Raising a lower bound a few operators at a time: one N–O σ bond and one O–H σ bond of hydroxylamine with its N–O–H5 angle at 75°, in a state of higher spin

Hydroxylamine (H₃NO, SMILES NO), with its N–O–H5 angle set to 75°. Bond lengths in Å: N–O 1.43; O–H5 0.97. We keep 4 electrons in 4 atom-centred combinations of RHF/def2-SVP orbitals, and freeze the other 14. They are 1 = sp(O→H5), 2 = s(H5), 3 = sp(N→O), 4 = sp(O→N).

Let a_p and b_p remove an up and a down electron from orbital p, and E_pq = a_p†a_q + b_p†b_q. Then H = Σ h_pq E_pq + ½ Σ (pq|rs) (E_pq E_rs − δ_qr E_ps) is defined by these rounded integrals, with h_pq = h_qp and (pq|rs) = (qp|rs) = (rs|pq). Any others are set to zero. That can drop small repulsion integrals, apart from their mean field, which we add to h. With that and the rounding, this H is only a model of the active space. Energies are in millihartree.
h11 = −2708, h22 = −1750, h33 = −1887, h44 = −2623, h12 = −456, h13 = −105, h14 = −267, h23 = −100, h24 = −195, h34 = −431
(11|11) = 1023, (11|22) = 542, (11|33) = 409, (11|44) = 815, (22|22) = 790, (22|33) = 358, (22|44) = 449, (33|33) = 874, (33|44) = 511, (44|44) = 973
(12|12) = 21, (13|13) = 3, (14|14) = 76, (23|23) = 3, (24|24) = 6, (34|34) = 15
(11|12) = 7, (11|13) = 13, (11|14) = 47, (11|24) = 16, (11|34) = −11, (22|12) = 45, (22|13) = 10, (22|14) = 44, (22|23) = −2, (22|24) = 14, (22|34) = 9, (33|13) = 2, (33|14) = 35, (33|23) = −14, (33|24) = 18, (33|34) = 19, (44|12) = −14, (44|13) = 11, (44|14) = 56, (44|24) = 16, (44|34) = 10
(12|14) = 10, (12|24) = 2, (12|34) = 4, (13|14) = −2, (14|23) = 2, (14|24) = 2, (14|34) = 8, (24|34) = 2

Here we take a higher spin than the mean field has, and keep the same orbitals and geometry.

E₀ is the lowest energy of this finite-basis H for N↑ = 3 up and N↓ = 1 down electrons. Write u_p = a_p†a_p and d_p = b_p†b_p for the occupations. ⟨H⟩ is linear in the moments, the expectation values of normal-ordered products, which make up the reduced density matrices (RDMs). As H is real, we can take the state to be real, so that a product and its adjoint have the same moment. Minimizing ⟨H⟩ over all values of the moments that meet a chosen set of necessary conditions is a semidefinite program, and gives a lower bound (the variational 2-RDM method, or bootstrap).

The N-representability conditions that we impose are:
- Sum rules: ⟨(N↑ − 3)X⟩ = ⟨(N↓ − 1)X⟩ = 0, where X is 1, a_p†a_q or b_p†b_q.
- Box bounds: a product of occupations has a moment between 0 and 1, and any other moment is within ±0.5.
- ⟨A†A⟩ ≥ 0 for each single operator A that is a product of one or two creators or annihilators.
- The square O†O has ⟨O†O⟩ ≥ 0 for every real combination O of the operators in a chosen basis, so that their moment matrix ⟨A†B⟩ is positive semidefinite. It has a block for each way of changing N↑ and N↓: a†a (with b†b and 1), a†b, b†a, aa, ba, bb, a†a†, a†b†, b†b†, a, b, a† and b†. Complete blocks give the P (pair), Q (hole pair) and G (particle–hole) conditions.

This H is small enough to diagonalize, so we do that first. To make a trial state, we take the main kets of the exact lowest state, and optimize and round their amplitudes. This trial state, which we don't normalize, gives an upper bound. In its kets, pq creates the singlet pair a_p†b_q† + a_q†b_p†, pp creates a_p†b_p†, and a lone p creates a_p†.
ψ = 500|11 3 4⟩ + 431|12 3 4⟩ + 351|44 1 3⟩ − 248|33 1 4⟩ + 235|44 2 3⟩ + 206|22 3 4⟩ − 142|33 2 4⟩ − 86|11 2 3⟩ − 81|14 2 3⟩ + 55|22 1 3⟩ − 51|33 1 2⟩ − 35|44 1 2⟩ − 23|34 1 2⟩ − 19|11 2 4⟩ + 7|22 1 4⟩
Its energy is U ≈ −6900.914, and its correlation energy, counted from the determinant of its most occupied natural orbitals, is 13.2. The orbitals hold 1.16, 0.56, 1.09 and 1.19 electrons. By the gap we mean U minus the lower bound, and by a gain or loss a rise or fall of the lower bound. We also solve with complete blocks beforehand, and use that bound and E₀ to judge our progress and decide when to stop.

We start with an empty basis. The bound is then −9386.

At each step we look for single operators or small groups that would rule out the current minimizer, and shortlist them, mainly by cheap estimates that use ψ. We try each candidate by solving again, and keep the one that raises the bound most per operator. Those that we show or work through are picked afterwards: the winner, and a sample that favours large gains and violations. Choices are made before rounding, and ties or very near ties are broken arbitrarily. Gains, losses and computed bounds follow from the rounded gaps, so a very small gain or loss shows as zero. Moments, matrix entries, weights and other diagnostics are each rounded from unrounded values, so they can disagree in the last digits, or show as zero when small. Numbers are computed in floating point unless they are called proved. Proved bounds are rounded outwards, and the windows between them come from the printed numbers, as do percentages. By the minimizer we mean the optimal moments, taken near their analytic centre if they aren't unique.

The dual solution is a certificate: it writes ⟨H⟩ as the bound plus nonnegative terms, such as weighted squares. A term's slack is its value in ψ, so the slacks add up to the gap and show where the bound, or ψ, falls short. In a tight certificate, an operator's square can therefore have a large weight only if the operator nearly annihilates ψ. A certificate's split into squares isn't unique, so squares that we quote in different places can come from different splits.

Step 1. The gap is 2485. We try 22 candidates, and show 10.
(a) The minimizer has ⟨b3†b4⟩ = 0.5 (0.14 in ψ; coefficient −862 in ⟨H⟩, counting every term with this moment), ⟨d4⟩ = 0 (0.21 in ψ), ⟨d3⟩ = 0 and ⟨d3d4⟩ = 0. For O = d3 − b3†b4,
⟨O†O⟩ = ⟨d3⟩ + [⟨d4⟩ − ⟨d3d4⟩] − 2⟨b3†b4⟩ = 0.00 + 0.00 − 1.00 = −1.00, against 0.03 in ψ.
Adding d3 and b3†b4 would constrain ⟨b3†b4⟩, whose box-bound term has slack 267. They gain 87.
(b) The minimizer has ⟨b2†b4⟩ = 0.5 (0.23 in ψ; coefficient −390 in ⟨H⟩), ⟨d2⟩ = 0 (0.26 in ψ) and ⟨d2d4⟩ = 0. For O = b4†b2 − d4,
⟨O†O⟩ = [⟨d2⟩ − ⟨d2d4⟩] + ⟨d4⟩ − 2⟨b2†b4⟩ = 0.00 + 0.00 − 1.00 = −1.00, against 0.01 in ψ.
Adding b4†b2 and d4 would constrain ⟨b2†b4⟩, whose box-bound term has slack 76. They gain 89.
(c) The minimizer has ⟨d1⟩ = 1 (0.43 in ψ) and ⟨d1a1†a3⟩ = −0.5 (0.01 in ψ; coefficient 26 in ⟨H⟩). For A = a3†b1†, B = a1†b1† and C = a2†b1†,
⟨A†A⟩ = 1 − ⟨u3⟩ − ⟨d1⟩ + ⟨u3d1⟩ = 0
⟨A†B⟩ = −⟨a1†a3⟩ + ⟨d1a1†a3⟩ = −1, ⟨B†B⟩ = 1 − ⟨u1⟩ − ⟨d1⟩ + ⟨u1d1⟩ = 0
⟨A†C⟩ = −⟨a2†a3⟩ + ⟨d1a2†a3⟩ = −0.75, ⟨B†C⟩ = −⟨a1†a2⟩ + ⟨d1a1†a2⟩ = −0.5, ⟨C†C⟩ = 1 − ⟨u2⟩ − ⟨d1⟩ + ⟨u2d1⟩ = 0
So O = A + 0.9B + 0.8C has ⟨O†O⟩ = −3.7, against 0.05 in ψ.
Adding a1†b1†, a2†b1† and a3†b1† would constrain ⟨a2†a3⟩, ⟨a1†a3⟩ and ⟨a1†a2⟩, whose box-bound terms have slack 36 + 26 + 22 = 84. They gain 14.
Gains from other candidates: b4†b3 and d4 → 87; a1†b4 and a4†b1 → 76; a1†b1† and a3†b1† → 5; a3†b3† and a4†b3† → 19; b3 and b4 → 87; a1†, a2†, a3† and a4† → 916; b1†, b2†, b3† and b4† → 296.
We keep a1†, a2†, a3† and a4†. The operator a2† + 1.6 a1† puts an electron into the bonding combination of s(H5) and sp(O→H5), φ2 + 1.6φ1 (where φ_p is orbital p), which already holds 1.00 up electrons. So its square averages to only 0.017 in ψ, against 0.70 for a2† alone. The new certificate has a2† in the square of a1† + 0.87 a2† + 0.33 a4† + 0.22 a3†, with weight 518, and its cross terms with a2† supply −295 of the coefficient −390 of ⟨a2†a4⟩ in ⟨H⟩.

Step 2. The gap is 1569. We try 22 candidates, and show 8.
Terms with most slack, taking at most one from each block: 748(0.5 − ⟨b3†b4⟩) has 267; 642(0.5 − ⟨b1†b2⟩) has 109.
(a) The minimizer has ⟨d1⟩ = 1.00 (0.43 in ψ) and ⟨b1†b3⟩ = 0.5 (0.20 in ψ; coefficient −210 in ⟨H⟩). For A = b1†, B = b2†, C = b3† and D = b4†,
⟨A†A⟩ = 1 − ⟨d1⟩ = 0.00
⟨A†B⟩ = −⟨b1†b2⟩ = −0.5, ⟨B†B⟩ = 1 − ⟨d2⟩ = 1
⟨A†C⟩ = −⟨b1†b3⟩ = −0.5, ⟨B†C⟩ = −⟨b2†b3⟩ = −0.5, ⟨C†C⟩ = 1 − ⟨d3⟩ = 1.00
⟨A†D⟩ = −⟨b1†b4⟩ = −0.5, ⟨B†D⟩ = −⟨b2†b4⟩ = −0.5, ⟨C†D⟩ = −⟨b3†b4⟩ = −0.5, ⟨D†D⟩ = 1 − ⟨d4⟩ = 1
So O = A + 0.6B + 0.6C + 0.6D has ⟨O†O⟩ = −1.8, against 0.06 in ψ.
Adding b1†, b2†, b3† and b4† would constrain ⟨b3†b4⟩, ⟨b1†b2⟩, ⟨b2†b4⟩, ⟨b2†b3⟩ and 2 more, whose box-bound terms have slack 267 + 109 + 76 + 69 + 79 = 600. They gain 314.
(b) The minimizer has ⟨b3†b4⟩ = 0.5 (0.14 in ψ; coefficient −862 in ⟨H⟩), ⟨d4⟩ = 0 (0.21 in ψ), ⟨d3⟩ = 0.00 and ⟨d3d4⟩ = 0. For O = b4†b3 − d4,
⟨O†O⟩ = [⟨d3⟩ − ⟨d3d4⟩] + ⟨d4⟩ − 2⟨b3†b4⟩ = 0.00 + 0.00 − 1.00 = −1.00, against 0.03 in ψ.
Adding b4†b3 and d4 would constrain ⟨b3†b4⟩, whose box-bound term has slack 267. They gain 73.
(c) The minimizer has ⟨d1b2†b3⟩ = −0.5 (0.00 in ψ; coefficient 0 in ⟨H⟩), ⟨b2†b3⟩ = 0.5 (0.16 in ψ; coefficient −200 in ⟨H⟩), ⟨d2⟩ = 0, ⟨d1d2⟩ = 0 and ⟨d1d3⟩ = 0. For O = b1†b2 − b1†b3,
⟨O†O⟩ = [⟨d2⟩ − ⟨d1d2⟩] + [⟨d3⟩ − ⟨d1d3⟩] − 2[⟨b2†b3⟩ − ⟨d1b2†b3⟩] = 0.00 + 0.00 − 2.00 = −2.00, against 0.04 in ψ.
Adding b1†b2 and b1†b3 would constrain ⟨b2†b3⟩, whose box-bound term has slack 69. They gain 4. The new minimizer satisfies this square mainly by moving ⟨d1b2†b3⟩ from −0.5 to 0.50.
Gains from other candidates: b2†b3 and b2†b4 → 36; d3 and b3†b4 → 73; a1†b4 and a4†b1 → 76; b3a1, b4a1, b3a2 and b4a2 → 82; b2a2, b3a2, b2a3 and b3a3 → 71.
We keep b1†, b2†, b3† and b4†.

Step 3. The gap is 1255. We try 22 candidates, and show 4.
Slack in each block or other part of the certificate, leaving out any that rounds to zero: box bounds 1124, single operators 96, a† 22, b† 13.
The off-diagonal moments that lower the minimizer's energy most, relative to ψ, are ⟨b3†b4⟩ = 0.5 (0.14 in ψ; coefficient −862 in ⟨H⟩), ⟨b1†b2⟩ = 0.5 (0.33 in ψ; coefficient −912 in ⟨H⟩), ⟨a3†a4⟩ = 0.16 (0.01 in ψ; coefficient −862 in ⟨H⟩) and ⟨u4b1†b4⟩ = −0.5 (0.29 in ψ; coefficient 112 in ⟨H⟩).
Gains from some candidates: b2†b3 and b2†b4 → 30; d3 and b3†b4 → 90; a1†b4 and a4†b1 → 76; b3 and b4 → 90.
A larger group can help where its members can't. So when progress is slow, we may also add many of a block's operators at once, and repeatedly drop those that the certificate needs least. Of the groups along the way that are small enough for one step (never over 14) and keep over 15% of the gain that the pruning starts with, we take the one that gains most per operator. Blocks that are hardly violated or lack fewer than four operators are left out. A dash means that the operators added gain too little to be worth pruning, or that pruning left no such group.
block | lowest eigenvalue if complete | missing operators | gain from all | group left by pruning | its gain | per operator
a†a | −5.6 | 33 | 1253 | b2†b1, d2, b4†b3, d4 | 330 | 83
a†b | −2.1 | 16 | 1133 | a1†b1, a1†b2, a1†b3, a1†b4, a2†b1, a2†b2, a2†b3, a2†b4, a3†b1, a3†b2, a3†b4, a4†b1, a4†b2, a4†b3 | 592 | 42
b†a | −2.0 | 16 | 378 | b1†a1, b1†a2, b1†a3, b1†a4, b2†a1, b2†a2, b2†a3, b3†a2, b3†a3, b3†a4, b4†a1, b4†a2, b4†a3, b4†a4 | 271 | 19
aa | −1.0 | 6 | 28 | – | – | –
ba | −2.6 | 16 | 1040 | b1a1, b2a1, b3a1, b4a1, b3a2, b4a2, b1a3, b2a3, b3a3, b4a3, b1a4, b2a4, b3a4, b4a4 | 738 | 53
bb | −1.3 | 6 | 70 | – | – | –
a†a† | −1.3 | 6 | 51 | – | – | –
a†b† | −3.1 | 16 | 632 | a1†b1†, a1†b2†, a1†b3†, a1†b4†, a2†b1†, a2†b2†, a2†b3†, a2†b4†, a3†b3†, a3†b4†, a4†b1†, a4†b3†, a4†b4† | 508 | 39
b†b† | −1.4 | 6 | 108 | – | – | –
b | −0.58 | 4 | 314 | b1, b2, b3, b4 | 314 | 79
We keep b2†b1, d2, b4†b3 and d4.

Step 4. The gap is 925. We try 35 candidates, and show 10.
Slack by part: box bounds 782, single operators 78, a†a 15, a† 22, b† 28.
(a) The minimizer has ⟨a1†b3†b4a2⟩ = −0.5 (0.07 in ψ; coefficient 8 in ⟨H⟩), ⟨d4a1†a2⟩ = 0.5 (0.09 in ψ; coefficient −28 in ⟨H⟩), ⟨u1u2⟩ = 0.39 (0.03 in ψ), ⟨u2⟩ = 0.65, ⟨d3⟩ = 0.21, ⟨d4⟩ = 0.18, ⟨d3d4⟩ = 0 and ⟨b3†b4⟩ = 0.20. For O = a1†a2 − 0.9 d4 + 0.8 b4†b3,
⟨O†O⟩ = [⟨u2⟩ − ⟨u1u2⟩] + 0.81⟨d4⟩ + 0.64[⟨d3⟩ − ⟨d3d4⟩] − 1.8⟨d4a1†a2⟩ + 1.6⟨a1†b3†b4a2⟩ − 1.44⟨b3†b4⟩ = 0.26 + 0.15 + 0.13 − 0.90 − 0.80 − 0.29 = −1.45, against 0.24 in ψ.
Adding a1†a2 would constrain ⟨d2a1†a2⟩, ⟨a1†b1†b2a2⟩, ⟨d4a1†a2⟩ and ⟨a1†b3†b4a2⟩, whose box-bound terms have slack 46 + 26 + 17 + 5 = 94. It gains 50.
(b) The minimizer has ⟨a1†b1†b4a4⟩ = −0.5 (−0.02 in ψ; coefficient 152 in ⟨H⟩), ⟨u1d1⟩ = 0.11 and ⟨u4d4⟩ = 0. For O = b4a4 + 0.9 b1a1,
⟨O†O⟩ = ⟨u4d4⟩ + 0.81⟨u1d1⟩ + 1.8⟨a1†b1†b4a4⟩ = 0.00 + 0.09 − 0.90 = −0.81, against 0.40 in ψ.
Adding b1a1 and b4a4 would constrain ⟨a1†b1†b4a4⟩, whose box-bound term has slack 73. They gain 69.
(c) The minimizer has ⟨a1†b4†b3a2⟩ = −0.5 (0.06 in ψ; coefficient 8 in ⟨H⟩) and ⟨u1⟩ = 0.75. For O = a2†a1 + 0.9 b4†b3 − 0.9 d4,
⟨O†O⟩ = [⟨u1⟩ − ⟨u1u2⟩] + 0.81[⟨d3⟩ − ⟨d3d4⟩] + 0.81⟨d4⟩ + 1.8⟨a1†b4†b3a2⟩ − 1.8⟨d4a1†a2⟩ − 1.62⟨b3†b4⟩ = 0.36 + 0.17 + 0.15 − 0.90 − 0.90 − 0.32 = −1.44, against 0.65 in ψ.
Adding a2†a1 would constrain ⟨d2a1†a2⟩, ⟨a1†b2†b1a2⟩, ⟨d4a1†a2⟩ and ⟨a1†b4†b3a2⟩, whose box-bound terms have slack 46 + 28 + 17 + 4 = 95. It gains 44.
Gains from other candidates: a1†a4 → 21; a1†a4 and a3†a4 → 46; u2 → 36; a3†a2 → 2; u3 → 16; a1†b1† and a4†b4† → 76; a1†b2†, a2†b1† and a2†b2† → 127.
We keep a1†a2, which moves an electron from s(H5) to sp(O→H5).

Step 5. The gap is 875. We try 33 candidates, and show 4.
Terms with most slack: 152(0.5 + ⟨a1†b1†b4a4⟩) has 73; 152(0.5 + ⟨a1†b4†b1a4⟩) has 70.
Off the diagonal, the energy is lowered most by ⟨a3†a4⟩ = 0.17 (0.01 in ψ; coefficient −862 in ⟨H⟩), ⟨u4b1†b4⟩ = −0.5 (0.29 in ψ; coefficient 112 in ⟨H⟩) and ⟨a1†b1†b4a4⟩ = −0.5 (−0.02 in ψ; coefficient 152 in ⟨H⟩).
Gains from some candidates: a1†a4 and a3†a4 → 59; a4†a3 → 21; b4†b1 → 40; b1a1 and b4a4 → 68.
We again try pruning whole blocks.
block | lowest eigenvalue if complete | missing operators | gain from all | group left by pruning | its gain | per operator
a†a | −5.3 | 28 | 873 | a4†a1, b1†b4, b4†b1 | 181 | 60
a†b | −2.3 | 16 | 789 | a1†b1, a1†b2, a1†b3, a1†b4, a2†b1, a2†b2, a2†b3, a2†b4, a3†b1, a3†b2, a3†b4, a4†b1, a4†b2, a4†b4 | 606 | 43
b†a | −2.0 | 16 | 296 | b1†a1, b1†a3, b1†a4, b2†a1, b2†a2, b2†a3, b2†a4, b3†a2, b3†a3, b3†a4, b4†a1, b4†a2, b4†a3, b4†a4 | 204 | 15
aa | −1.0 | 6 | 28 | – | – | –
ba | −2.9 | 16 | 692 | b1a1, b2a1, b3a1, b4a1, b3a2, b4a2, b1a3, b2a3, b3a3, b4a3, b1a4, b2a4, b3a4, b4a4 | 481 | 34
bb | −1.1 | 6 | 32 | – | – | –
a†a† | −1.3 | 6 | 50 | – | – | –
a†b† | −3.2 | 16 | 657 | a1†b1†, a1†b2†, a1†b4†, a2†b1†, a2†b2†, a3†b1†, a3†b2†, a3†b3†, a3†b4†, a4†b1†, a4†b2†, a4†b3†, a4†b4† | 527 | 41
b†b† | −0.77 | 6 | 43 | – | – | –
b | −0.47 | 4 | 21 | – | – | –
We keep a4†a1, b1†b4 and b4†b1.

Step 6. The gap is 694. We try 31 candidates.
As a check, we then solve for each operator not yet in block a†a, with these gains: the constant → 22; u1 → 28; a1†a3 → 6; a1†a4 → 44; a2†a1 → 35; u2 → 38; a2†a3 → 7; a2†a4 → 10; a3†a1 → 16; a3†a2 → 11; u3 → 41; a3†a4 → 38; a4†a2 → 17; a4†a3 → 42; u4 → 40; d1 → 2; b1†b2 → 32; b1†b3 → 5; b2†b3 → 10; b2†b4 → 8; b3†b1 → 7; b3†b2 → 7; d3 → 18; b3†b4 → 12; b4†b2 → 9.
The best of these is also the best of our candidates. We keep a1†a4, which moves an electron from sp(O→N) to sp(O→H5).

Step 7. The gap is 650. We try 29 candidates, and show 10.
Terms with most slack: the square of a1†a2 + 0.67 b1†b4 + 0.59 a1†a4 + 0.55 d2 + … with weight 48 has 57; 76(0.5 + ⟨u2b1†b2⟩) has 45; the square of a1† + 0.96 a2† + 0.12 a4† + … with weight 445 has 35.
(a) The minimizer has ⟨u2b1†b2⟩ = −0.5 (0.09 in ψ; coefficient 90 in ⟨H⟩), ⟨u2d1⟩ = 0.29 and ⟨u2d2⟩ = 0. For O = b2a2 + 0.7 b1a2,
⟨O†O⟩ = ⟨u2d2⟩ + 0.49⟨u2d1⟩ + 1.4⟨u2b1†b2⟩ = 0.00 + 0.14 − 0.70 = −0.56, against 0.24 in ψ.
Adding b1a2 and b2a2 would constrain ⟨u2b1†b2⟩, whose box-bound term has slack 45. They gain 37.
(b) The minimizer has ⟨a1†b1†b2a2⟩ = −0.32 (0.12 in ψ; coefficient 42 in ⟨H⟩), ⟨u1u2⟩ = 0.39 (0.03 in ψ), ⟨u4b1†b2⟩ = 0.5 (0.32 in ψ; coefficient −28 in ⟨H⟩), ⟨u2⟩ = 0.68, ⟨u4⟩ = 0.80, ⟨d1⟩ = 0.36, ⟨d1d2⟩ = 0 and ⟨u4a1†a2⟩ = 0.5. For O = a1†a2 + 0.9 b2†b1 − 0.8 u4,
⟨O†O⟩ = [⟨u2⟩ − ⟨u1u2⟩] + 0.81[⟨d1⟩ − ⟨d1d2⟩] + 0.64⟨u4⟩ + 1.8⟨a1†b1†b2a2⟩ − 1.6⟨u4a1†a2⟩ − 1.44⟨u4b1†b2⟩ = 0.29 + 0.29 + 0.51 − 0.58 − 0.80 − 0.72 = −1.01, against 0.29 in ψ.
Adding u4 would constrain ⟨u4b1†b4⟩, ⟨u4b1†b2⟩, ⟨u4a1†a2⟩ and ⟨u4d4⟩, whose box-bound terms have slack 14 + 7 + 2 + 2 = 25. It gains 41.
(c) The minimizer has ⟨a3†b2†b1a4⟩ = −0.5 (0.00 in ψ; coefficient 8 in ⟨H⟩), ⟨d2a3†a4⟩ = 0.5 (0.00 in ψ; coefficient 18 in ⟨H⟩), ⟨u3⟩ = 0.81, ⟨d2⟩ = 0.25, ⟨u3u4⟩ = 0.61 and ⟨b1†b2⟩ = 0.30. For O = a4†a3 + 0.8 b2†b1 − 0.8 d2,
⟨O†O⟩ = [⟨u3⟩ − ⟨u3u4⟩] + 0.64[⟨d1⟩ − ⟨d1d2⟩] + 0.64⟨d2⟩ + 1.6⟨a3†b2†b1a4⟩ − 1.6⟨d2a3†a4⟩ − 1.28⟨b1†b2⟩ = 0.20 + 0.23 + 0.16 − 0.80 − 0.80 − 0.38 = −1.39, against 0.05 in ψ.
Adding a4†a3 would constrain ⟨a3†b4†b3a4⟩, ⟨a3†b1†b4a4⟩, ⟨a3†b4†b1a4⟩, ⟨a3†b2†b1a4⟩ and 2 more, whose box-bound terms have slack 15 + 8 + 8 + 4 + 3 = 38. It gains 42.
Gains from other candidates: u2 → 40; a2†a4 and a3†a4 → 61; u3 → 41; a3†a4 → 42; d1 → 5; a2†b1 and a2†b2 → 49; a2†b1† and a2†b2† → 49.
We keep a4†a3, which moves an electron from sp(N→O) to sp(O→N).

Step 8. The gap is 608. We try 29 candidates, and show 12.
(a) The minimizer has ⟨u2b1†b2⟩ = −0.5 (0.09 in ψ; coefficient 90 in ⟨H⟩), ⟨u2⟩ = 0.67 (0.30 in ψ), ⟨d1⟩ = 0.36, ⟨d2⟩ = 0.26, ⟨u2d1⟩ = 0.29, ⟨u2d2⟩ = 0 and ⟨b1†b2⟩ = 0.30. For O = a2†b2† + 0.9 a2†b1†,
⟨O†O⟩ = [1 − ⟨u2⟩ − ⟨d2⟩ + ⟨u2d2⟩] + 0.81[1 − ⟨u2⟩ − ⟨d1⟩ + ⟨u2d1⟩] + 1.8[⟨u2b1†b2⟩ − ⟨b1†b2⟩] = 0.07 + 0.21 − 1.44 = −1.16, against 0.39 in ψ.
Adding a2†b1† and a2†b2† would constrain ⟨u2b1†b2⟩, whose box-bound term has slack 45. They gain 50.
(b) The minimizer has ⟨u3b3†b4⟩ = −0.5 (0.14 in ψ; coefficient 38 in ⟨H⟩), ⟨d4b1†b3⟩ = −0.25 (0.00 in ψ; coefficient 6 in ⟨H⟩), ⟨u3⟩ = 0.81, ⟨d3⟩ = 0.19, ⟨d1d4⟩ = 0, ⟨d3d4⟩ = 0, ⟨b1†b3⟩ = 0.00 and ⟨u3b1†b4⟩ = 0.5. For O = b4†b3 + 0.8 u3 − 0.8 b4†b1,
⟨O†O⟩ = [⟨d3⟩ − ⟨d3d4⟩] + 0.64⟨u3⟩ + 0.64[⟨d1⟩ − ⟨d1d4⟩] + 1.6⟨u3b3†b4⟩ − 1.6[⟨b1†b3⟩ − ⟨d4b1†b3⟩] − 1.28⟨u3b1†b4⟩ = 0.19 + 0.52 + 0.23 − 0.80 − 0.40 − 0.64 = −0.90, against 0.53 in ψ.
Adding u3 would constrain ⟨u3b3†b4⟩, ⟨u3a1†a4⟩, ⟨u3b1†b4⟩ and ⟨u3b1†b2⟩, whose box-bound terms have slack 12 + 8 + 5 + 2 = 27. It gains 42.
Gains from other candidates: u1 → 39; a1†a3 → 13; u2 → 40; a2†a4, a3†a1 and a4†a2 → 57; a3†a2 → 8; a4†a2 → 14; b1†b2 → 36; a2†b1 and a2†b2 → 50; b1a2 and b2a2 → 38; a1†b2†, a2†b1† and a2†b2† → 116.
We keep u3, which counts the up electrons in sp(N→O).

In tables, O combines the new operators, and perhaps some already in the basis, so that its square has a negative average at the minimizer.

Step 9. The gap is 566. We try 28 candidates, and show 7.
Slack by part: box bounds 364, single operators 81, a†a 62, a† 30, b† 29.
Off the diagonal, the energy is lowered most by ⟨a3†a4⟩ = 0.23 (0.01 in ψ; coefficient −862 in ⟨H⟩), ⟨u4b1†b4⟩ = −0.5 (0.29 in ψ; coefficient 112 in ⟨H⟩) and ⟨b3†b4⟩ = 0.22 (0.14 in ψ; coefficient −862 in ⟨H⟩).
add | O | ⟨O†O⟩ | in ψ | gain
u1 | a4†a3 + b4†b3 − 0.9 u1 | −1.1 | 0.52 | 51
a2†a4 | a2†a4 − 0.9 d2 + 0.8 b2†b1 | −1.4 | 0.73 | 33
a4†a2 | a4†a2 − 0.9 d2 + 0.8 b2†b1 | −1.5 | 0.04 | 14
a4†a2, b2†b4, b3†b4 | a4†a2 + a4†a3 + b2†b4 + b3†b4 | −5.1 | 0.58 | 61
u4 | a1†a2 − u4 + 0.8 b2†b1 − 0.8 b4†b3 | −1.7 | 0.50 | 46
b2†b4 | b2†b4 + 0.8 a1†a2 + 0.8 a4†a3 | −1.3 | 0.54 | 20
b1a2, b2a2 | b2a2 + 0.8 b1a2 | −0.63 | 0.28 | 37
We keep u1, which counts the up electrons in sp(O→H5). The operator u1 − 1.6 a1†a2 takes an electron from the antibonding combination of sp(O→H5) and s(H5), φ1 − 1.6φ2, which holds only 0.03 up electrons. So its square averages to only 0.046 in ψ, against 0.73 for u1 alone. The new certificate has u1 in the square of a1†a2 − 0.94 u1 − 0.61 d4 + 0.58 b2†b1 + …, with weight 55.

Step 10. The gap is 515. We try 27 candidates, and show 8.
(a) The minimizer has ⟨u4b1†b2⟩ = 0.5 (0.32 in ψ; coefficient −28 in ⟨H⟩), ⟨u4d1⟩ = 0.35 and ⟨u4d2⟩ = 0.19. For O = b2a4 − 0.8 b1a4,
⟨O†O⟩ = ⟨u4d2⟩ + 0.64⟨u4d1⟩ − 1.6⟨u4b1†b2⟩ = 0.19 + 0.22 − 0.80 = −0.39, against 0.007 in ψ.
Adding b1a4 and b2a4 would constrain ⟨u4b1†b2⟩, whose box-bound term has slack 18. They gain 27.
(b) The minimizer has ⟨b1†b3†b4b2⟩ = −0.5 (0.00 in ψ; coefficient 4 in ⟨H⟩), ⟨b2†b4⟩ = 0.5 (0.23 in ψ; coefficient −390 in ⟨H⟩), ⟨d2⟩ = 0.19, ⟨d3⟩ = 0.22, ⟨d4⟩ = 0.24, ⟨d1d2⟩ = 0, ⟨d1d4⟩ = 0, ⟨d3d4⟩ = 0 and ⟨d1b2†b4⟩ = 0.00. For O = b1†b2 − 0.7 b1†b4 + 0.7 b4†b3,
⟨O†O⟩ = [⟨d2⟩ − ⟨d1d2⟩] + 0.49[⟨d4⟩ − ⟨d1d4⟩] + 0.49[⟨d3⟩ − ⟨d3d4⟩] − 1.4[⟨b2†b4⟩ − ⟨d1b2†b4⟩] + 1.4⟨b1†b3†b4b2⟩ = 0.19 + 0.12 + 0.11 − 0.70 − 0.70 = −0.98, against 0.09 in ψ.
Adding b1†b2 would constrain ⟨a1†b2†b1a2⟩, ⟨a3†b1†b2a4⟩, ⟨b2†b4⟩ and ⟨b1†b3†b4b2⟩, whose box-bound terms have slack 28 + 4 + 4 + 2 = 38. It gains 69.
(c) The minimizer has ⟨a1†b2†b4a2⟩ = −0.5 (0.11 in ψ; coefficient 4 in ⟨H⟩), ⟨u2⟩ = 0.71, ⟨u1u2⟩ = 0.46, ⟨d2d4⟩ = 0 and ⟨d4a1†a2⟩ = 0.16. For O = b4†b2 + 0.8 a1†a2 − 0.8 d4,
⟨O†O⟩ = [⟨d2⟩ − ⟨d2d4⟩] + 0.64[⟨u2⟩ − ⟨u1u2⟩] + 0.64⟨d4⟩ + 1.6⟨a1†b2†b4a2⟩ − 1.6⟨b2†b4⟩ − 1.28⟨d4a1†a2⟩ = 0.19 + 0.16 + 0.15 − 0.80 − 0.80 − 0.20 = −1.30, against 0.26 in ψ.
Adding b4†b2 would constrain ⟨b2†b4⟩, ⟨a1†b2†b4a2⟩, ⟨a3†b4†b2a4⟩, ⟨a1†b2†b4a4⟩ and 3 more, whose box-bound terms have slack 4 + 2 + 2 + 2 + 4 = 14. It gains 30.
Gains from other candidates: u2 → 52; a4†a2 → 14; d1 → 47; b1†b3 → 14; b3†b1 → 13.
We keep b1†b2, which moves an electron from s(H5) to sp(O→H5).

Step 11. The gap is 446. We try 27 candidates, and show 14.
Terms with most slack: the square of b2† + 0.98 b3† + 0.94 b4† + 0.79 b1† with weight 102 has 38; the square of a1†a2 + 0.69 b1†b4 + 0.66 a4†a1 + 0.63 a1†a4 + … with weight 55 has 38; 60(0.5 − ⟨d1a3†a4⟩) has 30.
(a) The minimizer has ⟨u4b1†b2⟩ = 0.5 (0.32 in ψ; coefficient −28 in ⟨H⟩), ⟨u4⟩ = 0.71 (0.97 in ψ), ⟨d1⟩ = 0.32, ⟨d2⟩ = 0.17 and ⟨d1d2⟩ = 0. For O = b1†b2 − 0.9 u4 + 0.8 b2†b1,
⟨O†O⟩ = [⟨d2⟩ − ⟨d1d2⟩] + 0.81⟨u4⟩ + 0.64[⟨d1⟩ − ⟨d1d2⟩] − 3.24⟨u4b1†b2⟩ = 0.17 + 0.58 + 0.20 − 1.62 = −0.67, against 0.27 in ψ.
Adding u4 would constrain ⟨u4b1†b2⟩ and ⟨u4d4⟩, whose box-bound terms have slack 21 + 3 = 24. It gains 70.
(b) The minimizer has ⟨u2b1†b4⟩ = 0.5 (0.10 in ψ; coefficient 88 in ⟨H⟩), ⟨u2b1†b2⟩ = −0.28 (0.09 in ψ; coefficient 90 in ⟨H⟩), ⟨u2⟩ = 0.70, ⟨d4⟩ = 0.29, ⟨d1d4⟩ = 0, ⟨b2†b4⟩ = 0.26 and ⟨d1b2†b4⟩ = 0.06. For O = b1†b4 − 0.9 b1†b2 − 0.8 u2,
⟨O†O⟩ = [⟨d4⟩ − ⟨d1d4⟩] + 0.81[⟨d2⟩ − ⟨d1d2⟩] + 0.64⟨u2⟩ − 1.8[⟨b2†b4⟩ − ⟨d1b2†b4⟩] − 1.6⟨u2b1†b4⟩ + 1.44⟨u2b1†b2⟩ = 0.29 + 0.14 + 0.45 − 0.36 − 0.80 − 0.40 = −0.68, against 0.16 in ψ.
Adding u2 would constrain ⟨u2b1†b4⟩, ⟨u2d2⟩ and ⟨u2b3†b4⟩, whose box-bound terms have slack 10 + 6 + 1 = 17. It gains 49.
(c) The minimizer has ⟨d1a3†a4⟩ = 0.5 (0.00 in ψ; coefficient −22 in ⟨H⟩), ⟨u3d1⟩ = 0.32 and ⟨u4d1⟩ = 0.32. For O = a3†b1 + a4†b1,
⟨O†O⟩ = [⟨d1⟩ − ⟨u3d1⟩] + [⟨d1⟩ − ⟨u4d1⟩] − 2⟨d1a3†a4⟩ = 0.00 + 0.00 − 1.00 = −1.00, against 0.01 in ψ.
Adding a3†b1 and a4†b1 would constrain ⟨d1a3†a4⟩, whose box-bound term has slack 30. They gain 30.
Gains from other candidates: a2†a4 → 28; a3†a1 → 5; a4†a2 → 15; d1 → 47; b1†b3 → 16; b1†b3, b2†b4 and b4†b2 → 57; d3 → 47; b4†b2 → 13; a3†b4 and a4†b3 → 15; b1a4 and b2a4 → 30; a3†b3† and a4†b4† → 15.
We keep u4, which counts the up electrons in sp(O→N). To see why u4 and u3 go together, note that u4|12 3 4⟩ = u3|12 3 4⟩. So this ket of ψ is annihilated by u4 − u3. Its square averages to 0.029 in ψ, against 1.0 for u4 alone. The new certificate has u4 in the square of d2 + 0.79 d4 − 0.6 b2†b1 + 0.52 u4 − 0.51 u3 + 0.31 b1†b4 − 0.2 b4†b1 + …, with weight 210, and its cross terms with u4 supply 24 of the coefficient 112 of ⟨u4b1†b4⟩ in ⟨H⟩.

Step 12. The gap is 376. We try 25 candidates, and show 8.
Off the diagonal, the energy is lowered most by ⟨a3†a4⟩ = 0.21 (0.01 in ψ; coefficient −862 in ⟨H⟩), ⟨b3†b4⟩ = 0.24 (0.14 in ψ; coefficient −862 in ⟨H⟩) and ⟨b2†b3⟩ = 0.48 (0.16 in ψ; coefficient −200 in ⟨H⟩).
add | O | ⟨O†O⟩ | in ψ | gain
a3†a2 | a3†a2 + 0.8 a1†a4 + 0.7 b1†b4 | −1.2 | 0.22 | 8
a4†a2 | a4†a2 − 0.9 d2 + 0.8 b2†b1 | −1.5 | 0.04 | 13
d1 | d1 + 0.8 a4†a1 − 0.8 a4†a3 | −1.1 | 0.41 | 43
b1†b3 | b1†b2 − b1†b3 | −1.6 | 0.04 | 17
b1†b3, b2†b4, b4†b2 | b1†b3 − 0.9 b1†b2 − 0.4 b4†b2 + 0.02 b2†b4 | −1.8 | 0.07 | 68
b2†b3 | b2†b3 − 0.8 d4 + 0.7 b4†b1 | −1.2 | 0.11 | 41
d3 | d3 − 0.7 a1†a2 − 0.7 a1†a4 | −1.0 | 0.32 | 49
a3†b1, a4†b1 | a3†b1 + a4†b1 | −1.0 | 0.01 | 30
We keep d3, which counts the down electrons in sp(N→O). The new certificate has d3 in the square of d2 + 0.79 d3 + 0.74 b1†b2 − 0.39 u1 + …, with weight 253.

Step 13. The gap is 327. We try 24 candidates, and show 9.
Slack by part: box bounds 165, single operators 50, a†a 64, a† 14, b† 34.
Terms with most slack: the square of b2† + 0.93 b3† + 0.89 b4† + 0.79 b1† with weight 108 has 34; the square of b1†b4 − 0.79 u3 + 0.77 d4 + 0.7 a4†a1 + … with weight 58 has 28; 30(0.5 + ⟨a3†b3†b4a4⟩) has 15.
add | O | ⟨O†O⟩ | in ψ | gain
1 | a4†a3 + d4 − 0.5 | −0.11 | 0.28 | 35
a3†a4 | a3†a4 + 0.7 b4†b3 + 0.6 a1†a2 | −0.85 | 0.20 | 60
a4†a2 | a4†a2 − 0.9 d2 + 0.7 b2†b1 | −1.3 | 0.03 | 16
d1 | a4†a3 − d1 + 0.4 u3 | −0.17 | 0.27 | 35
b1†b3 | b1†b2 − b1†b3 | −1.6 | 0.04 | 18
b2†b3 | b2†b3 − 0.8 d4 + 0.7 b4†b1 | −1.2 | 0.11 | 44
b3†b4 | b3†b4 + 0.8 a1†a2 + 0.7 a4†a3 | −1.0 | 0.49 | 63
b3a3, b4a4 | b3a3 + 0.9 b4a4 | −0.85 | 0.26 | 15
a3†b3†, a4†b4† | a3†b3† + a4†b4† | −1.0 | 0.02 | 15
We keep b3†b4, which moves an electron from sp(O→N) to sp(N→O). The operator b3†b4 − 1.5 d3 takes an electron from the combination of orbitals φ4 − 1.5φ3, which holds only 0.001 down electrons. So its square averages to only 0.0019 in ψ, against 0.21 for b3†b4 alone. The new certificate has b3†b4 in the square of d3 − 0.6 b3†b4 + 0.41 b4†b3 + 0.37 u3 + …, with weight 387, and its cross terms with b3†b4 supply −463 of the coefficient −862 of ⟨b3†b4⟩ in ⟨H⟩.

Step 14. The gap is 263.5. We try 22 candidates, and show 11.
(a) The minimizer has ⟨b1†b2†b4b3⟩ = 0.5 (0.00 in ψ; coefficient −4 in ⟨H⟩), ⟨a1†b2†b3a4⟩ = −0.5 (−0.01 in ψ; coefficient 4 in ⟨H⟩), ⟨u4⟩ = 0.82, ⟨d2⟩ = 0.19, ⟨d4⟩ = 0.25, ⟨u1u4⟩ = 0.58, ⟨d1d4⟩ = 0, ⟨d2d3⟩ = 0 and ⟨a1†b4†b1a4⟩ = −0.16. For O = b3†b2 + 0.8 a1†a4 + 0.8 b1†b4,
⟨O†O⟩ = [⟨d2⟩ − ⟨d2d3⟩] + 0.64[⟨u4⟩ − ⟨u1u4⟩] + 0.64[⟨d4⟩ − ⟨d1d4⟩] + 1.6⟨a1†b2†b3a4⟩ − 1.6⟨b1†b2†b4b3⟩ + 1.28⟨a1†b4†b1a4⟩ = 0.19 + 0.15 + 0.16 − 0.80 − 0.80 − 0.20 = −1.30, against 0.51 in ψ.
Adding b3†b2 would constrain ⟨u3b2†b3⟩, ⟨b2†b3⟩, ⟨b1†b2†b4b3⟩, ⟨a1†b2†b3a4⟩ and 2 more, whose box-bound terms have slack 10 + 10 + 2 + 2 + 3 = 27. It gains 64.8.
(b) The minimizer has ⟨b2†b3⟩ = 0.5 (0.16 in ψ; coefficient −200 in ⟨H⟩) and ⟨d3⟩ = 0.11. For O = b3 − 0.9 b2,
⟨O†O⟩ = ⟨d3⟩ + 0.81⟨d2⟩ − 1.8⟨b2†b3⟩ = 0.11 + 0.15 − 0.90 = −0.64, against 0.025 in ψ.
Adding b2 and b3 would constrain ⟨b2†b3⟩, whose box-bound term has slack 10. They gain 37.9.
(c) The minimizer has ⟨d1b2†b3⟩ = −0.5 (0.00 in ψ; coefficient 0 in ⟨H⟩), ⟨d1d2⟩ = 0 and ⟨d1d3⟩ = 0. For O = b1†b2 − b1†b3,
⟨O†O⟩ = [⟨d2⟩ − ⟨d1d2⟩] + [⟨d3⟩ − ⟨d1d3⟩] − 2[⟨b2†b3⟩ − ⟨d1b2†b3⟩] = 0.19 + 0.11 − 2.00 = −1.70, against 0.04 in ψ.
Adding b1†b3 would constrain ⟨b2†b3⟩, ⟨u3b1†b3⟩, ⟨u1b1†b3⟩, ⟨a1†b3†b1a4⟩ and 2 more, whose box-bound terms have slack 10 + 5 + 3 + 2 + 3 = 23. It gains 18.6.
Gains from other candidates: a2†a4 → 17.5; a2†a4, a4†a2 and b2†b4 → 54.6; a3†a2 → 21.1; a4†a2 → 18.0; b2†b3 → 63.4; b4†b2 → 14.1; a2†b3 and a3†b3 → 13.2; b2a3 and b3a3 → 12.1.
We keep b3†b2, which moves an electron from s(H5) to sp(N→O). The operator b3†b2 − 1.7 d3 takes an electron from the combination of orbitals φ2 − 1.7φ3, which holds only 0.001 down electrons. So its square averages to only 0.0038 in ψ, against 0.26 for b3†b2 alone. The new certificate has b3†b2 in the square of b3†b2 − 0.81 d3 − 0.36 b3†b4 + 0.13 b2†b1 + …, with weight 130, and its cross terms with b3†b2 supply −93 of the coefficient −390 of ⟨b2†b4⟩ in ⟨H⟩.

Steps 15 to 28, showing only what we keep:
step | gap | add | O | ⟨O†O⟩ | in ψ | gain
15 | 198.7 | 1 | a4†a3 + 0.9 b4†b3 + 0.8 u3 + 0.7 b3†b4 − 1 | −0.48 | 0.15 | 51.4
16 | 147.3 | a3†a2 | a3†a2 − 0.8 d3 + 0.7 b3†b2 | −1.4 | 0.01 | 25.4
17 | 121.9 | a2†a4 | a2†a4 − 0.9 d2 + 0.8 b2†b1 + 0.7 b4†b3 | −1.7 | 0.80 | 17.3
18 | 104.6 | b4†b2 | b4†b2 + 0.9 a1†a4 + 0.7 a2†a4 | −1.3 | 0.29 | 20.8
19 | 83.8 | a1†a3 | a1†a3 + 0.9 d4 − 0.8 b4†b1 | −1.3 | 0.29 | 19.9
20 | 63.9 | b3†b1 | b3†b1 − 0.8 a4†a1 + 0.7 u1 − 0.7 u3 | −1.7 | 0.44 | 17.6
21 | 46.3 | b2†b4 | b2†b4 + 0.8 a4†a3 + 0.7 a1†a2 | −1.1 | 0.48 | 15.9
22 | 30.4 | a2†a1 | b4†b3 − 0.9 u1 − 0.6 a2†a1 − 0.5 b4†b1 + 0.9 | −0.11 | 0.008 | 12.0
23 | 18.37 | a2†a3 | b3†b2 + 0.9 a2†a3 + 0.8 a1†a3 | −0.54 | 0.38 | 6.19
24 | 12.18 | b1†b3 | b1†b3 + 0.9 a1†a3 | −0.58 | 0.33 | 5.15
25 | 7.03 | a3†a4 | a3†a4 + 0.9 b4†b3 + 0.7 b1†b3 − 0.4 b1†b2 − 0.4 b4†b1 | −0.030 | 0.0058 | 1.51
26 | 5.52 | b2†b3 | a3†a2 + b2†b3 − 0.4 b2†b1 | −0.10 | 0.005 | 1.51
27 | 4.01 | a4†a2 | b1†b3 − 0.8 a4†a2 − 0.5 b1†b4 | −0.061 | 0.013 | 1.06
28 | 2.948 | b1a2, b2a2 | b2a2 − 0.6 b1a2 | −0.0085 | 0.00005 | 1.373

With 40 operators added, the bound is −6902.489 and the gap is 1.575. We stop here to keep the program small.

If a square averages to −v at the minimizer, forcing it up to zero should raise the bound by about kv²/2, where k is its stiffness. A new operator often gains more than that, since it allows other squares too. One extra solve gives the stiffness of every square: 1/k = gᵀ(∇²Φ)⁻¹g, where g is the gradient of that average with respect to the independent moments, and Φ = −μ Σ log det is the interior-point solver's barrier, summed over the blocks and scalar inequalities, at the central path's point with μ = gap/200. These estimates can be a poor guide, so we leave them out at steps where box bounds account for much of the gap.

To judge what completing one block would gain, we can add up kv²/2 over the negative eigenvectors that it would have at the last minimizer:
block | lowest eigenvalue | Σ kv²/2 | gain
a†a | −0.051 | 0.19 | 0.398
a†b | −0.052 | 0.67 | 1.573
b†a | −0.018 | 0.25 | 0.254
aa | 0.0061 | 0 | 0.000
ba | −0.022 | 0.43 | 0.790
bb | −0.0017 | 0.33 | 0.317
a†a† | −0.0022 | 0.56 | 0.577
a†b† | −0.053 | 0.29 | 0.898
b†b† | 0.0042 | 0 | 0.000
Completing every block, which gives all of P, Q and G, would leave a gap of 0.002. Adding the T1 and T2 conditions as well, ⟨O†O + OO†⟩ ≥ 0 for every cubic O, would leave 0.002.

To see which of the first 18 choices still matter, we take each out of the final basis in turn:
operators | gain when added | loss if removed now
a1†, a2†, a3†, a4† | 916 | 0.000
b1†, b2†, b3†, b4† | 314 | 0.000
b2†b1, d2, b4†b3, d4 | 330 | 178.2
a1†a2 | 50 | 18.27
a4†a1, b1†b4, b4†b1 | 181 | 221.0
a1†a4 | 44 | 4.91
a4†a3 | 42 | 1.42
u3 | 42 | 80.3
u1 | 51 | 115.3
b1†b2 | 69 | 13.62
u4 | 70 | 67.4
d3 | 49 | 92.2
b3†b4 | 63 | 1.48
b3†b2 | 64.8 | 0.729
1 | 51.4 | 12.27
a3†a2 | 25.4 | 2.14
a2†a4 | 17.3 | 1.46
b4†b2 | 20.8 | 2.54

A cheaper search takes the candidate with the highest score per operator at each step, without trying the others. Let −v be the lowest eigenvalue that the candidate's block would have at the minimizer, and s the average in ψ of that eigenvector's square. From the same start, each score picks up to 13 operators, and stops sooner if it finds no candidate that fits. These are its picks, and the gap after each:
By the violation v: a1†b1†, a2†b1† and a3†b1† → 2471; a4†b2† → 2455; a1†b3† → 2448; a4†b4† → 2354; a1†b4† → 2319; a3†b4† → 2302; a4†b1† → 2189; a1†b2† → 2098; a2†b4† → 2044; a2†b2† → 1846; a3†b2† → 1563.
By the relative violation v/(v + s): b2b1 and b3b1 → 2483; b4b1 → 2453; b3b2 → 2426; b4b2 → 2417; b4b3 → 2415; a1†a2† and a3†a4† → 2413; a1†a3† and a2†a4† → 2411; a1†a4† and a2†a3† → 2407.
By their product v²/(v + s): a1†b1†, a2†b1† and a3†b1† → 2471; a4†b4† → 2385; a1†b4† → 2352; a4†b1† → 2249; a3†b4† → 2226; a4†b2† → 2206; a1†b2† → 2115; a2†b4† → 2063; a2†b2† → 1867; a3†b2† → 1581; a4†b3† → 1554.
The search above, which also added many operators at once and pruned them, left 875 after 13 operators.

The sum-of-squares certificate for the conditions that we chose, rounded to rational numbers and verified in exact arithmetic, proves E₀ ≥ −6902.489. These are some of its main squares:
weight | operator | slack
880 | u1 − 0.59 a1†a2 + 0.53 u4 − 1.24 + … | 0.13
647 | d3 + 0.57 u3 + 0.53 d2 − 0.81 + … | 0.20
414 | d2 + 0.79 b1†b2 + 0.44 b4†b2 − 0.38 u3 + … | 0.18
281 | b2a2 − 0.57 b1a2 | 0.03
281 | d4 − 0.67 b4†b3 + 0.61 b1†b4 − 0.7 + … | 0.08
123 | u4 + 0.91 a3†a4 − 0.65 a4†a3 + 0.55 b4†b3 + … | 0.15
The operator a1†a2 − 0.6 u1 takes an electron from the antibonding combination of s(H5) and sp(O→H5), φ2 − 0.6φ1, which holds only 0.03 up electrons. So its square averages to only 0.017 in ψ, against 0.27 for a1†a2 alone.

With the trial state, we have proved −6902.489 ≤ E₀ ≤ −6900.914, a window of 1.575, or 12% of ψ's correlation energy. Our earlier diagonalization gave E₀ ≈ −6900.916, so the lower bound is off by 1.573 and the upper by 0.002.